Delsarte–Yudin bounds for 68 pure states on ℂP² with the frame potential (1 − r²)^(7/2)

N = 68 pure states of a system with 3 levels act as classical particles. Unit vectors x and y have the distance r = √(1 − |⟨x,y⟩|²). The energy E sums (1 − r²)^(7/2) over all 2278 pairs, and E₀ is its minimum. Particles may coincide.

Bounds are rounded outwards (lower ones down, upper ones up). Gaps and the slack on the trial come from the printed bounds, and shares of the slack are rounded so that they add up.

With t = |⟨x,y⟩|², a pair has f(t) = t^(7/2). The zonal polynomials of ℂP² are P₁ = (3t − 1)/2, P₂ = (10t² − 8t + 1)/3, P₃ = (35t³ − 45t² + 15t − 1)/4, P₄ = (126t⁴ − 224t³ + 126t² − 24t + 1)/5, P₅ = (462t⁵ − 1050t⁴ + 840t³ − 280t² + 35t − 1)/6, … By the addition theorem, each structure factor S_k = 1 + (1/34) Σ_pairs P_k(t) is a sum of squares. For h = Σ c_k P_k,
E = 2312 c₀ − 34 h(1) + Σ_pairs (f − h) + 34 Σ_(k≥1) c_k S_k,
so E₀ ≥ 2312 c₀ − 34 h(1) if h ≤ f and c₁, c₂, … ≥ 0. Numerically f = 0.0808 + 0.348 P₁ + 0.392 P₂ + 0.164 P₃ + 0.0168 P₄ − 0.00139 P₅ + 0.000287 P₆ − (8.57×10⁻⁵) P₇ + … The negative P₅ term rules out h = f.

Linear programs find h, and interval arithmetic proves h ≤ f. The dual optimum (uncertified) gives a particle w partners at each contact point t, and its first negative S_k shows the least degree worth trying next.
degree | t (w) with w ≥ 0.01 | f(t) | lower bound | next S_k ≤ −0.002 (k ≤ 20) | seconds
1 | 0.323 (67) | 0.019 | 43 | S₂ = −11 | 0.04
2 | 0 (21.6), 0.477 (45.4) | 0, 0.075 | 115.7 | S₃ = −7.6 | 0.03
3 | 0.142 (40.3), 0.597 (26.7) | 0.001, 0.164 | 150.82 | S₄ = −3.1 | 0.03
4 | 0.123 (36), 0.544 (30.1), 1 (0.89) | 0.001, 0.119, 1 | 152.522 | – | 0.04

The best of 113 descents has, numerically, 37 kinds of site, with t from 0.0003 to 0.964. Its S_k start 5.7×10⁻⁶, 1.2×10⁻⁵, 4.4×10⁻⁵, 0.024, 3.4, 0.46, 0.31. Its verified energy gives 152.522 ≤ E₀ ≤ 152.688. Random positions average 184.08, so the correlation energy (the amount that the upper bound saves) is 31.39. Relative to the correlation energy, the gap is 349% at degree 1, 118% at 2, 6.0% at 3 and 0.53% at 4.

A short certificate is exactly
h = 0.080674 + 0.34801 P₁ + 0.39106 P₂ + 0.16383 P₃ + 0.01642 P₄,
with h ≤ f proved on 12 subintervals. It has h(1) = 0.999994 against f(1) = 1, so E₀ ≥ 152.518. Its slack on the trial is 0.170. From unrounded values, the S_k supply 8.1% of that, including S₄ (7.8%). The table shares out the rest, assigning the trial's pairs to the nearest local minimum of f − h.
t | P₁, P₂, P₃, P₄ | f | h | pairs | share of slack
0.122 | −0.317, 0.058, 0.056, −0.086 | 0.000634 | 0.000633 | 1242 | 47.6%
0.544 | 0.316, −0.131, −0.131, 0.041 | 0.118740 | 0.118737 | 994 | 31.0%
1 | 1, 1, 1, 1 | 1.000000 | 0.999994 | 42 | 13.3%

The same h gives E₀ ≥ 0.040337N² − 0.499997N for every N.
N | lower | upper
66 | 142.708 | 142.877
67 | 147.572 | 147.744
68 | 152.518 | 152.688
69 | 157.544 | 157.717
70 | 162.651 | 162.826